¹⁰⁷Sb in the d5/2–g7/2 shell model with pairing and quadrupole forces, spin 1/2

¹⁰⁷Sb is modelled as one proton and six neutrons outside an inert ¹⁰⁰Sn core, in the finite basis of the orbits 1d5/2 and 0g7/2 at ε = 0 and 0.2 MeV. They interact only through isovector pairing of time-reversed states, with G = 0.2 MeV (so that a J = 0 pair in one orbit gains (j + ½)G), and the force −0.02 MeV·(r₁r₂/b²)² P₂(cos θ₁₂) between distinct nucleons, for oscillator orbitals of length b. Bound E, the lowest of the 157 levels with spin I = 1/2.

Bounds are rounded outwards (lower ones down, upper ones up). Gaps come from the printed numbers, and each set of other percentages is rounded to sum to 100%, counting any unlisted rest.

Diagonal elements of the interaction V, in MeV:
d5/2–d5/2, J = 0…5: −0.74, −0.09, −0.01, 0.06, 0.07, −0.05
d5/2–g7/2, J = 1…6: −0.12, −0.05, 0.01, 0.08, 0.06, −0.06 (T = 0) and −0.12, −0.06, 0.02, 0.06, 0.06, −0.05 (T = 1)
g7/2–g7/2, J = 0…7: −0.94, −0.12, −0.07, −0.01, 0.05, 0.08, 0.05, −0.07
Between J = 0 pairs in d5/2, g7/2, V ≈ [−0.74, −0.70; −0.70, −0.94].

Average over all determinants of protons (d5/2)¹, neutrons (d5/2)⁶. Pair counts times means of the unrounded V, isospin 0 then 1, are 3.5·(−0.01976) + 17.5·(−0.01234) for d5/2–d5/2. With Σε = 0, this centroid, taken without regard to spin, is −0.29.

H is the sum over 21 pairs of V + (ε₁ + ε₂)/6, whose lowest eigenvalues, with their (J, T), are at least −1.516 (0, 1), −0.123 (1, 0), −0.100 (0, 1) and −0.089 (1, 1). So E ≥ 21·(−1.516) ≥ −31.84. By Sasaki's bound one pair state holds at most (7 − 1)/2 = 3 pairs, so filling the multiplets gives E ≥ 9·(−1.516) + 9·(−0.123) + 3·(−0.100) ≥ −15.06.

Minimizing ⟨H⟩ over two-body density matrices that obey necessary conditions gives a lower bound. Coupled to good angular momentum, the matrix has 43 entries, with ⟨I²⟩ = 3/4 and ⟨T²⟩ ≥ 35/4. D, Q and G require ⟨O†O⟩ ≥ 0 for O = aa, a†a† and a†a, and T1 and T2 require ⟨O†O + OO†⟩ ≥ 0 for a†a†a† and a†a†a, in blocks labelled by the rank and isospin of O. Where a row's optimum clearly violates a block not yet imposed, one is named. The last row gives up isospin averaging, to fix exactly Z = 1 valence proton.
conditions | blocks, largest size | E ≥ | gap | violated eigenvalue | time
D | 14, 3 | −17.62 | 1535% | G(1, 0): −1.0 | 30 ms
DQ | 28, 3 | −17.62 | 1535% | G(1, 0): −1.0 | 40 ms
DG | 30, 4 | −4.17 | 266% | T2(5/2, 1/2): −0.12 | 90 ms
DQG | 44, 4 | −4.17 | 266% | T2(5/2, 1/2): −0.12 | 80 ms
+T1 | 63, 17 | −4.17 | 266% | T2(5/2, 1/2): −0.12 | 0.3 s
+T2 | 84, 49 | −3.60 | 212% | – | 1 s
+sharp Z | 88, 97 | −3.02 | 158% | – | 11 s
From above, diagonalization (3,625 states, 0.7 s) gives −1.35. So −3.02 ≤ E ≤ −1.35 MeV, with the lower bound from the +sharp Z row, whose own certificate isn't printed. Gaps to that upper bound are shares of 1.06 MeV, the trial state's gain below the centroid.

In the trial state, the DQG certificate's squares make up its gap of 2.82 MeV (G 71%, D 29%). Of its 16 G blocks, these matter most. Listed, from unrounded values, are the lowest eigenvalue at the DQ optimum, the MeV lost if the block is dropped, its squares' value in the trial state, and the main transitions in its leading square.
block | eigenvalue | loss | value | transitions
(3, 0) | −0.90 | 0.96 | 0.36 | 61% g7/2→g7/2, 21% g7/2→d5/2, 16% d5/2→g7/2
(1, 0) | −1.00 | 0.90 | 0.32 | 46% g7/2→d5/2, 26% d5/2→g7/2, 16% d5/2→d5/2
(6, 0) | −0.58 | 0.62 | 0.24 | 61% g7/2→d5/2, 39% d5/2→g7/2
(5, 0) | −0.90 | 0.47 | 0.60 | 96% d5/2→d5/2
(7, 0) | −0.36 | 0.34 | 0.28 | 100% g7/2→g7/2
(2, 0) | −0.78 | 0.26 | 0.16 | 58% g7/2→d5/2, 42% d5/2→g7/2
(4, 0) | −0.60 | 0.012 | 0.04 | 55% g7/2→d5/2, 45% d5/2→g7/2

The orbits' occupations (uncertified), and the number of pairs in the fullest J = 0 isotriplet:
optimum | d5/2 | g7/2 | pairs
DQ | 3.29 | 3.71 | 11.76
DQG | 3.29 | 3.71 | 2.76
+T1 | 3.29 | 3.71 | 2.76
+T2 | 3.56 | 3.44 | 2.55
diagonalization | 3.91 | 3.09 | 1.27

The lowest level of each of these spins, with the same H, has these two lower bounds and upper bound:
I | DQG | +T2, proton number fixed exactly | E ≤
1/2 | −4.17 | −3.02 | −1.35
3/2 | −4.15 | −3.06 | −1.46
5/2 | −4.13 | −3.06 | −2.70
7/2 | −4.10 | −3.01 | −2.49
9/2 | −4.06 | −2.92 | −1.44
11/2 | −4.01 | −2.79 | −1.32
13/2 | −3.96 | −2.62 | −1.31
These figures can't order I = 1/2, 3/2, 7/2, 9/2 or 11/2 against I = 5/2. Above the I = 5/2 level, I = 13/2 lies at 0.08 to 1.75 MeV.